Building Bazley's bound for ¹Σ⁺, ³Σ⁺ and ³Π in two electrons on charges 1, 1 and 1/2 (line, R = 3 bohr)

Two electrons move in the continuum around fixed point charges: X(1), X(2) and X(3) lie on a line in that order, with spacing R, where R = 3. In atomic units Ĥ = h₁ + h₂ + 1/r₁₂, with h = −∇²/2 − 1/r_X(1) − 1/r_X(2) − (1/2)/r_X(3). Energies omit the Coulomb energy among the centres, (1/2)/3 + 1/3 + (1/2)/6 ≈ 0.583. The point group is C∞v, of whose rotations about the z axis only multiples of 45° are used to sort the states. In each of the sectors ¹Σ⁺ (totally symmetric), ³Σ⁺ and ³Π (transforming like x), the levels are E₀ ≤ E₁ ≤ …, with each multiplet counted once. Which configurations carry the lower bound on E₀?

Bounds are rounded outwards (lower ones down, upper ones up). Gaps and percentages come from the printed numbers.

The states of h below −0.139 are counted by the eigenvalues above 1 of its Birman–Schwinger kernel. Expanding that in 1518 Sturmians, with a bound on the rest, shows that eigenvalue number 32 is at most 0.972, so there are only 31: 11×σ + 6×π + 3×δ + φ. Gaussian orbitals |i⟩ approximate those, and 4×σ + 2×π more, marked °, allow for correlation. Bounds on their residuals prove h ≥ Σ eᵢ|i⟩⟨i| − 0.139(1 − P), where P projects on all 39. These are the main ones used below, with their radius about the centre of charge, their mean inverse distance from each kind of centre (which shows where they sit) and their e:

orbital | √⟨r²⟩ | ⟨1/r_X(1)⟩ | ⟨1/r_X(2)⟩ | ⟨1/r_X(3)⟩ | e
1σ | 1.94 | 0.55 | 0.83 | 0.28 | −1.0389
2σ | 2.67 | 0.82 | 0.57 | 0.26 | −0.8303
3σ | 4.01 | 0.23 | 0.40 | 0.61 | −0.5224
1π | 3.47 | 0.31 | 0.36 | 0.23 | −0.4926
4σ | 4.7 | 0.29 | 0.27 | 0.21 | −0.3858
2π | 4.9 | 0.26 | 0.25 | 0.23 | −0.3370
5σ | 5.7 | 0.30 | 0.25 | 0.16 | −0.3329
3π | 7.2 | 0.17 | 0.20 | 0.15 | −0.2583
6σ | 7.7 | 0.15 | 0.21 | 0.23 | −0.2501
4π | 7.2 | 0.17 | 0.17 | 0.18 | −0.2071
9σ | 10 | 0.16 | 0.14 | 0.10 | −0.1856
13σ° | 6.0 | 0.43 | 0.46 | 0.23 | −0.0662
14σ° | 5.8 | 0.43 | 0.73 | 0.31 | −0.0115

Without repulsion a configuration has its bare energy, the sum of its e. A state with an electron outside P is only known to lie above −1.0389 − 0.139 = −1.1779, a ceiling on every bound from these orbitals. Bazley's projection restores part of the repulsion: by Cauchy–Schwarz, 1/r₁₂ is at least the operator that is (Q r₁₂ Q)⁻¹ on a set Q of configurations and 0 elsewhere, so that replacement lowers every level. A bound is set either by an eigenvalue of the matrix inside Q or by something left outside. Q starts from the lowest configuration. Each later step adds the lowest one outside if that holds the bound down, and otherwise the one that gains most at that step. The first few give a certificate: with their bare energies D on a diagonal and a rounded matrix M ≥ Q r₁₂ Q, completing squares in D + M⁻¹ − x leaves as many negative ones as there are eigenvalues below x. That is done with the exact M⁻¹ and shown rounded, without terms under 0.0005, and rounding M and x can leave it a little below the table's row for the same configurations. The conclusions use each table's last row, and not these short certificates.

¹Σ⁺ has 15·16/2 (σ⊗σ) + 8·9/2 (π⊗π) + 3·4/2 (δ⊗δ) + 1·2/2 (φ⊗φ) = 163 configurations. From above, 256 correlated Gaussians give −1.6449, which leaves 0.4329 to recover from bare (1σ)².

added to Q | its bare energy | bound set by | E₀ ≥ | recovered
(1σ)² | −1.0389 − 1.0389 = −2.0778 | 1σ 2σ | −1.8692 | 48.2%
1σ 2σ | −1.0389 − 0.8303 = −1.8692 | Q's matrix | −1.6737 | 93.3%
1σ 3σ | −1.0389 − 0.5224 = −1.5613 | Q's matrix | −1.6702 | 94.2%
(1π)² | −0.4926 − 0.4926 = −0.9852 | Q's matrix | −1.6681 | 94.6%
1σ 4σ | −1.0389 − 0.3858 = −1.4247 | Q's matrix | −1.6664 | 95.0%
1σ 6σ | −1.0389 − 0.2501 = −1.2890 | Q's matrix | −1.6656 | 95.2%
1σ 14σ° | −1.0389 − 0.0115 = −1.0504 | Q's matrix | −1.6647 | 95.4%
all 163 |  | Q's matrix | −1.6531 | 98.1%

For the first three, with x = −1.674:

rows of M | rows of M⁻¹, to four decimals | diagonal of D + M⁻¹ − x
2.47  −0.24  −0.57 | 0.4239  0.0524  0.0605 | 0.0201
−0.24  2.23  −0.25 | 0.0524  0.4579  0.0343 | 0.2627
−0.57  −0.25  4.21 | 0.0605  0.0343  0.2478 | 0.3605

The quadratic form is about 0.360(v₃ + 0.168v₁ + 0.095v₂)² + 0.259(v₂ + 0.180v₁)² + 0.0016v₁². Outside Q nothing is below (2σ)² at −1.6606, so E₀ ≥ −1.674, against the table's −1.6702.

³Σ⁺ has 15·14/2 (σ⊗σ) + 8·7/2 (π⊗π) + 3·2/2 (δ⊗δ) = 136 configurations. From above, 256 correlated Gaussians give −1.5701, which leaves 0.2991 to recover from bare 1σ 2σ.

added to Q | its bare energy | bound set by | E₀ ≥ | recovered
1σ 2σ | −1.0389 − 0.8303 = −1.8692 | Q's matrix | −1.5894 | 93.5%
2σ 3σ | −0.8303 − 0.5224 = −1.3527 | Q's matrix | −1.5850 | 95.0%
1σ 5σ | −1.0389 − 0.3329 = −1.3718 | Q's matrix | −1.5836 | 95.5%
2σ 5σ | −0.8303 − 0.3329 = −1.1632 | Q's matrix | −1.5825 | 95.9%
2σ 13σ° | −0.8303 − 0.0662 = −0.8965 | Q's matrix | −1.5813 | 96.3%
2σ 6σ | −0.8303 − 0.2501 = −1.0804 | Q's matrix | −1.5805 | 96.5%
2σ 9σ | −0.8303 − 0.1856 = −1.0159 | Q's matrix | −1.5798 | 96.8%
all 136 |  | Q's matrix | −1.5733 | 98.9%

For the first three, with x = −1.585:

rows of M | rows of M⁻¹, to four decimals | diagonal of D + M⁻¹ − x
3.58  −0.73  −0.44 | 0.2898  0.0387  0.0210 | 0.0056
−0.73  5.29  0.32 | 0.0387  0.1949  −0.0083 | 0.4272
−0.44  0.32  5.49 | 0.0210  −0.0083  0.1843 | 0.3975

The quadratic form is about 0.427(v₂ + 0.091v₁ − 0.019v₃)² + 0.397(v₃ + 0.055v₁)² + 0.0009v₁². Outside Q nothing is below 1σ 3σ at −1.5613, so E₀ ≥ −1.585, against the table's −1.5836.

³Π has 15·8 (σ⊗π) + 8·3 (π⊗δ) + 3·1 (δ⊗φ) = 147 configurations. From above, 256 correlated Gaussians give −1.2630, which leaves 0.2685 to recover from bare 1σ 1π.

added to Q | its bare energy | bound set by | E₀ ≥ | recovered
1σ 1π | −1.0389 − 0.4926 = −1.5315 | 1σ 2π | −1.3759 | 58.0%
1σ 2π | −1.0389 − 0.3370 = −1.3759 | 2σ 1π | −1.3229 | 77.7%
2σ 1π | −0.8303 − 0.4926 = −1.3229 | 1σ 3π | −1.2972 | 87.3%
1σ 3π | −1.0389 − 0.2583 = −1.2972 | Q's matrix | −1.2744 | 95.8%
1π 4σ | −0.4926 − 0.3858 = −0.8784 | Q's matrix | −1.2728 | 96.4%
2σ 2π | −0.8303 − 0.3370 = −1.1673 | Q's matrix | −1.2715 | 96.8%
3σ 1π | −0.5224 − 0.4926 = −1.0150 | Q's matrix | −1.2707 | 97.1%
all 147 |  | Q's matrix | −1.2656 | 99.0%

For the first five, with x = −1.275:

rows of M | rows of M⁻¹, to four decimals | diagonal of D + M⁻¹ − x
3.88  −0.07  0.13  −0.89  −0.47 | 0.2682  0.0022  −0.0084  0.0337  0.0198 | 0.0117
−0.07  4.92  −0.40  0.16  −0.04 | 0.0022  0.2051  0.0203  −0.0046  0.0019 | 0.1042
0.13  −0.40  4.04  0.04  −0.08 | −0.0084  0.0203  0.2499  −0.0030  0.0029 | 0.2020
−0.89  0.16  0.04  6.97  0.18 | 0.0337  −0.0046  −0.0030  0.1480  −0.0019 | 0.1258
−0.47  −0.04  −0.08  0.18  6.02 | 0.0198  0.0019  0.0029  −0.0019  0.1678 | 0.5644

The quadratic form is about 0.564(v₅ + 0.035v₁ + 0.003v₂ + 0.005v₃ − 0.003v₄)² + 0.202(v₃ − 0.042v₁ + 0.101v₂ − 0.015v₄)² + 0.126(v₄ + 0.268v₁ − 0.034v₂)² + 0.102(v₂ + 0.040v₁)² + 0.0015v₁². Outside Q nothing is below 1σ 4π at −1.2460, so E₀ ≥ −1.275, against the table's −1.2728.

Taking out of the full Q every configuration with an orbital of one symmetry lowers the bounds by:

orbitals | ¹Σ⁺ | ³Σ⁺ | ³Π
σ | 0.4247 (to bare (1σ)²) | 0.2959 (to bare 1σ 2σ) | 0.2659 (to bare 1σ 1π)
π | 0.0058 | 0.0014 | 0.2659 (to bare 1σ 1π)
δ | under 0.0001 | under 0.0001 | 0.0014
φ | under 0.0001 | unused | under 0.0001

The full bounds took 19 s. In the vector that attains each (uncertified), the slack comes from the projected repulsion and from replacing h by e. Those two parts reach from the unrounded bound up to that vector's own true energy, and so need not add up to the gap to the Gaussians' upper bound. That gap is also given relative to the ionization energy (the ion's ground energy, from a separate trial function, less this level's upper bound: −1.039 + 1.644 = 0.605 for ¹Σ⁺, −1.039 + 1.570 = 0.531 for ³Σ⁺, −1.039 + 1.263 = 0.224 for ³Π).

sector | leading weights | true − projected repulsion | ⟨h₁ + h₂⟩ − bare | gap
¹Σ⁺ | (1σ)² 0.842, (2σ)² 0.081, 1σ 3σ 0.031 | 0.3649 − 0.3556 = 0.0093 | 0.0015 | 0.0082 (1.4%)
³Σ⁺ | 1σ 2σ 0.971, 2σ 3σ 0.012, 1σ 5σ 0.0048 | 0.2825 − 0.2802 = 0.0023 | 0.0014 | 0.0032 (0.60%)
³Π | 1σ 1π 0.885, 1σ 3π 0.092, 2σ 2π 0.0095 | 0.2375 − 0.2348 = 0.0027 | 0.0010 | 0.0026 (1.2%)